Delsarte–Yudin bounds for 71 axes on ℝP³ with the double-Gaussian potential exp(−4r²) − 0.25 exp(−r²)

N = 71 undirected axes in ℝ⁴ act as classical particles. Two at an angle θ have the distance r = sin θ. (As unit quaternions they are orientations of a rigid body, and θ is half the rotation angle.) The energy E sums exp(−4r²) − 0.25 exp(−r²) over all 2485 pairs, and E₀ is its minimum. Particles may coincide.

Bounds are rounded outwards (lower ones down, upper ones up). Gaps and the slack on the trial come from the printed bounds.

Write exp(−4r²) − 0.25 exp(−r²) as f(t), with t = cos²θ. The zonal polynomials of ℝP³ are P₁ = (4t − 1)/3, P₂ = (16t² − 12t + 1)/5, P₃ = (64t³ − 80t² + 24t − 1)/7, P₄ = (256t⁴ − 448t³ + 240t² − 40t + 1)/9, P₅ = (1024t⁵ − 2304t⁴ + 1792t³ − 560t² + 60t − 1)/11, … By the addition theorem, each structure factor S_k = 1 + (2/71) Σ_pairs P_k(t) is a sum of squares. For h = Σ c_k P_k,
E = 2520.5 c₀ − 35.5 h(1) + Σ_pairs (f − h) + 35.5 Σ_(k≥1) c_k S_k,
so E₀ ≥ 2520.5 c₀ − 35.5 h(1) if h ≤ f and c₁, c₂, … ≥ 0. Numerically f = −0.0289 + 0.263 P₁ + 0.300 P₂ + 0.151 P₃ + 0.0496 P₄ + 0.0122 P₅ + 0.00242 P₆ + 0.000400 P₇ + (5.67×10⁻⁵) P₈ + … No coefficient with 1 ≤ k ≤ 20 is below −10⁻⁵.

Linear programs find h, and interval arithmetic proves h ≤ f. The dual optimum (uncertified) gives a particle w partners at each contact point t, and its first negative S_k shows the least degree worth trying next.
degree | t (w) with w ≥ 0.01 | f(t) | lower bound | next S_k ≤ −0.002 (k ≤ 20) | seconds
1 | 0.239 (70) | −0.069 | −171.8 | S₂ = −12 | 0.04
2 | 0 (34.4), 0.47 (35.6) | −0.074, −0.027 | −124.2 | S₃ = −7.7 | 0.03
3 | 0.087 (49.3), 0.602 (20.7) | −0.074, 0.036 | −104.09 | S₄ = −4.7 | 0.05
4 | 0 (21.8), 0.215 (34), 0.668 (14.2) | −0.074, −0.071, 0.086 | −99.707 | S₅ = −1.9 | 0.04
5 | 0.033 (32.3), 0.287 (25.6), 0.687 (12.1) | −0.074, −0.065, 0.103 | −99.2716 | S₈ = −3.5 | 0.05
8 | 0 (13.4), 0.079 (22.8), 0.31 (21.9), 0.69 (11.8) | −0.074, −0.074, −0.062, 0.106 | −99.2521 | S₉ = −1.9 | 0.05
11 | 0 (4.7), 0.024 (20.8), 0.164 (17.5), 0.348 (15.6), 0.693 (11.5) | −0.074, −0.074, −0.073, −0.057, 0.109 | −99.2410 | S₁₅ = −0.69 | 0.07
15 | 0.013 (19.7), 0.048 (6.2), 0.167 (17), 0.348 (15.5), 0.693 (11.5) | −0.074, −0.074, −0.073, −0.057, 0.109 | −99.2409 | – | 0.09

The best of 300 descents has, numerically, 37 kinds of site, with t from 0 to 0.753. Its S_k start 3×10⁻⁷, 1.1×10⁻⁵, 0.00036, 0.0014, 0.029, 3.2, 1.3, 0.41. Its verified energy gives −99.2409 ≤ E₀ ≤ −99.1965. Random positions average −71.85, so the correlation energy (the amount that the upper bound saves) is 27.35. Relative to the correlation energy, the gap is 265% at degree 1, 91% at 2, 18% at 3, 1.9% at 4, 0.27% at 5, 0.20% at 8, 0.16% at 11 and 0.16% at 15.

A short certificate is exactly
h = −0.029208 + 0.26098 P₁ + 0.29504 P₂ + 0.14405 P₃ + 0.04286 P₄ + 0.00727 P₅ + 0.00048 P₈ + 0.00035 P₉ + 0.00009 P₁₀,
with h ≤ f proved on 13 subintervals. It has h(1) = 0.721912 against f(1) = 0.75, so E₀ ≥ −99.2467. Its slack on the trial is 0.0502. From unrounded values, the S_k supply 55.8% of that, including S₃ (3.6%), S₄ (4.3%), S₅ (14.9%), S₈ (14.1%), S₉ (15.2%) and S₁₀ (3.5%). The table shares out the rest, assigning the trial's pairs to the nearest local minimum of f − h.
t | P₁, P₂, P₃, P₄, P₅, P₈, P₉, P₁₀ | f | h | pairs | share of slack
0 | −0.333, 0.2, −0.143, 0.111, −0.091, 0.059, −0.053, 0.048 | −0.073654 | −0.073656 | 871 | 4.7%
0.153 | −0.129, −0.092, 0.147, −0.107, 0.028, 0.055, −0.012, −0.029 | −0.073399 | −0.073401 | 716 | 3.9%
0.354 | 0.139, −0.249, 0.044, 0.118, −0.085, −0.012, −0.059, 0.041 | −0.055563 | −0.055565 | 475 | 6.9%
0.693 | 0.591, 0.074, −0.213, −0.169, 0.029, −0.056, −0.094, −0.02 | 0.108965 | 0.108964 | 423 | 28.7%

The same h gives E₀ ≥ −0.014604N² − 0.360956N for every N.
N | lower | upper
69 | −94.4357 | −94.3815
70 | −96.8266 | −96.7747
71 | −99.2467 | −99.1965
72 | −101.6960 | −101.6647
73 | −104.1746 | −104.1267